H₂⁺ at a bond length of 4 in a spheroidal cavity, lowest σu state: a short moment bootstrap, with its complete proof

An electron moves around two fixed nuclei on the z axis: A, of charge 1, at z = −2, and B, of charge 1, at z = 2. Its distances are a from A and b from B. A hard wall confines it to a + b ≤ 12. E is the lowest level with angular momentum 0 about the z axis that is odd in z. In atomic units, without the constant Coulomb energy between A and B,
  H = −∇²/2 + V, with V = −1/a − 1/b.
A large variational calculation gives a computed E, which guides the searches but is not used in the proofs. The task is to bound E from both sides without a basis set, by a proof that can be checked by hand.

Use the prolate spheroidal coordinates λ = (a + b)/4 and μ = (a − b)/4, and let p = λ² − μ², so that 1 ≤ λ ≤ 3, −1 ≤ μ ≤ 1 and V = −λ/p. The lowest state is unique and has no nodes beyond those that its symmetry forces, so it is χ times a function of λ and μ that is even in μ, where χ = z. As ∇²χ = 0, ∇²(χf) = χΔf, where Δf = ∇²f + 2∇χ·∇f/χ. Then
  |∇λ|² = (λ² − 1)/(4p), |∇μ|² = (1 − μ²)/(4p), ∇λ·∇μ = 0, Δλ = λ/p − 1/(2λp), Δμ = 1/(2μp) − μ/p.

Let ψ be the lowest state, ⟨X⟩ the mean of X with weight |ψ|², and g = ∇ ln(ψ/χ). For any function f, ⟨f(H − E)⟩ = 0, which after integrating by parts reads
  ⟨f|g|²/2 + f(V − E) − Δf/4⟩ = 0.
For any vector field Y, integrating by parts gives
  ⟨Y·g + div Y/2⟩ = 0,
where div includes the weight |χ|², so that div(h∇v) = ∇h·∇v + hΔv. Here Y and ∇f must stay bounded near the charges, have no jumps, and grow at most like a power, so that no boundary term is left. The bootstrap keeps a few of these identities, forgets that they come from a wave function, and allows any probability distribution of the configuration and of g that satisfies them. The bound is the lowest energy of any allowed distribution. An identity that this distribution already satisfies can't improve it alone. One that it violates may not either, if other distributions tie with it. To prove a bound, add the identities with multipliers, so that f and Y become sums. Completing the square in g gives
  ⟨f(V − E) − Δf/4 + div Y/2 − |Y|²/(2f)⟩ ≤ 0, provided that f ≥ 0.
So if the function in these brackets is nowhere negative with E₀ in place of E, then (E − E₀)⟨f⟩ ≥ 0, and E ≥ E₀. “Proved” means that this was verified rigorously for all configurations by Bernstein subdivision. Proved bounds are rounded outwards. Limits are for ε → 0⁺, and a vanishing probability can still add to a mean that is large there. The distributions are rounded, so they meet even the kept identities only to within about 3% of their terms.

Each round scans a list of 15 simple identities for single additions, taking each f with its matching Y. It also looks for groups, by adding all the identities up to some degree and, if they gain, dropping the least useful in turn. It sets aside additions that gain too little, are numerically doubtful, or would make more than 7 identities in all. Of the rest it keeps the one with the largest estimate of ln(old gap/new gap)/(n + 1), even if another has a better bound. Here n is the number of identities added, and the gap is to the computed E. Any other additions shown are picked afterwards, and only if their bounds are worse and don't nearly tie. The tests on the distributions also come afterwards, and play no part in the choice.

Start with (1) and (2):
  (1) f = 1: ⟨|g|²⟩/2 − ⟨λ/p⟩ − E = 0.
  (2) Y = ∇λ: ⟨∇λ·g⟩ + ⟨λ/p⟩/2 − ⟨1/(λp)⟩/4 = 0.
With f = 1 and Y = 4∇λ, E ≥ −1.67 is proved.
The allowed distribution with the lowest energy is about this one (computed), which no wave function has:
  probability 1 at λ = 3, μ = 1 (at the wall, on the axis, 4.0 from B), with g = −4∇λ
  probability 6.6ε at λ = 1 + ε, μ = 1 (at B), with g = −4∇λ

Round 1. Some of the candidate identities, tested on this distribution with E = −1.67:
  (3) f = λ²: ⟨λ²|g|²⟩/2 + 3⟨1/p⟩/8 − 5⟨λ²/p⟩/8 − ⟨λ³/p⟩ − E⟨λ²⟩ = 0.
    Here the left side is 18.0 + 1.3 − 2.8 − 6.7 + 15.0 ≈ 24.8.
  (4) Y = λ²∇λ: ⟨λ²∇λ·g⟩ + 3⟨λ³/p⟩/4 − ⟨λ/p⟩/2 = 0.
    Here the left side is −9.00 + 5.01 − 1.84 ≈ −5.83.
  (5) Y = μ∇μ: ⟨μ∇μ·g⟩ + 3⟨1/p⟩/8 − 5⟨μ²/p⟩/8 = 0.
    Here the left side is 0 + 1.28 − 2.14 ≈ −0.86.
  (6) f = λ: ⟨λ|g|²⟩/2 + ⟨1/(λp)⟩/8 − ⟨λ/p⟩/4 − ⟨λ²/p⟩ − E⟨λ⟩ = 0.
    Here the left side is 6.00 + 0.42 − 0.92 − 4.43 + 5.01 ≈ 6.08.
Adding identities to those kept so far would give (computed):
  (3) and (4): E ≥ −1.26
  (5) and (6): E ≥ −0.72
Keep (5) and (6). Leaving one of them out would give, for example (computed):
  (5) alone: E ≥ −0.84
  (6) alone: E ≥ −1.25
With none left out, the optimum is near f = 1 + 0.245λ and Y = 3.86∇λ − 1.39μ∇μ.
The search goes on, and adds identities in two more rounds. A short proof is then sought for each round in turn, from the last back, and this is the latest round that gives one. The best bound proved along the way, by Bernstein subdivision, is E ≥ −0.7035, with f = 1 + 0.57λ + 0.26μ² and Y = (4.96 + 0.26λ² + 0.4μ²)∇λ − 1.745μ∇μ.

For a short proof, settle for E₀ = −0.723. Try larger and larger scales for the multipliers, rounding them to whole numbers one at a time and optimizing the rest again. The shortest proof found has f = 15 + 4λ and Y = 59∇λ − 21μ∇μ. Then
  Δf = 2(2λ − 1/λ)/p
  div Y = −(118/λ + 63 − 236λ − 105μ²)/(4p)
  |Y|² = 3481(λ² − 1)/(4p) + 441μ²(1 − μ²)/(4p)
  U = f(V − E₀) − Δf/4 + div Y/2 = 0.25(−57/λ − 0.5(63 − 108λ + 32λ² − 105μ²) + 2.892p(15 + 4λ))/p
No term of f is negative, so it remains to show that 2fU ≥ |Y|². Multiply by D = 500λ(λ² − μ²), which is positive:
  2DU = −14250 − 7875λ + 13500λ² + 6845λ³ + 2280λμ² + 2892λ⁴ − 2892λ²μ²
  D|Y|² = −435125λ + 435125λ³ + 55125λμ² − 55125λμ⁴
  N = D(2fU − |Y|²) = −213750 + 260000λ + 171000λ² − 278450λ³ − 20925λμ² + 70760λ⁴ − 34260λ²μ² + 11568λ⁵ − 11568λ³μ² + 55125λμ⁴
N/(Df²) is lowest near λ = 1.5, μ = 0.94, so try simple squares, including some that are small there, along with factors that can't be negative in any configuration, and choose among them by linear programming:
  N = 100(235 + 26λ)(3 − 2λ)²(λ² − 1) + 2λ(565 + 160λ + 139μ²)(5μ² − 3λ)² + 1300λ(3 − 2λ)²(λ − 1) + 226λ(5μ² − 2λ²)² + (2250 + 633λ + 261λ² + 8μ²)(λ − 1)³ + λ(1 − μ²)³(6983 + 112λ) + 8μ² + 46λ³ + 30λ⁴ + 3λ⁵ + 42λ³μ² + 276λμ⁴ + 4λ²μ⁴ + 33λμ⁶ + 112λ²μ⁶
In the final forms, every term is a product of squares and of factors that are nonnegative in the allowed ranges, so N ≥ 0 everywhere, and E ≥ −0.723.

For an upper bound, try ψ = χP, with P equal to (3 − λ) times a polynomial. With the parameters optimized (computed), a constant polynomial gives −0.3719. Add up to three more terms, one at a time, for as long as each closes at least 5% of the gap to the computed E and leaves the working short.
For the first of them, seven candidates are tried. The best, and a few of those that do clearly worse, would give:
  λ³: −0.4805
  λ: −0.5481
  λμ²: −0.3959
Keep λ.
The other six are tried for the next term, and are listed in the same way:
  λ²: −0.6349
  λ²μ²: −0.5548
  μ²: −0.5548
  λ³: −0.6240
  μ⁴: −0.5542
Keep λ².
The other five are tried for the next term, and are listed in the same way:
  λ³: −0.6615
  λ²μ²: −0.6368
  μ²: −0.6437
  λμ²: −0.6392
Keep λ³.

Take S = 0 and P = (3 − λ)(33 − 38λ + 15λ² − 2λ³). By the variational principle E ≤ ⟨WP² + |∇P|²/2⟩/⟨P²⟩, where ⟨X⟩ is now the mean of X with weight |χ|². Here
  W = V + ΔS/2 − |∇S|²/2 = −λ/p
  P² = 9801 − 29106λ + 38043λ² − 28560λ³ + 13459λ⁴ − 4074λ⁵ + 773λ⁶ − 84λ⁷ + 4λ⁸
  |∇P|²/2 = −(21609 − 48804λ + 24469λ² + 25536λ³ − 39453λ⁴ + 22260λ⁵ − 6561λ⁶ + 1008λ⁷ − 64λ⁸)/(8p)
The volume element times |χ|² is proportional to λ²μ²(λ² − μ²), with μ from 0 to 1 and λ from 1 to 3. Every integrand is then a polynomial.
With the exact means, ⟨P²⟩ ≈ 1.7635 and ⟨WP² + |∇P|²/2⟩ ≈ −1.1648, which proves E ≤ −0.6605.

Together, −0.723 ≤ E ≤ −0.6605, a window of 0.0625.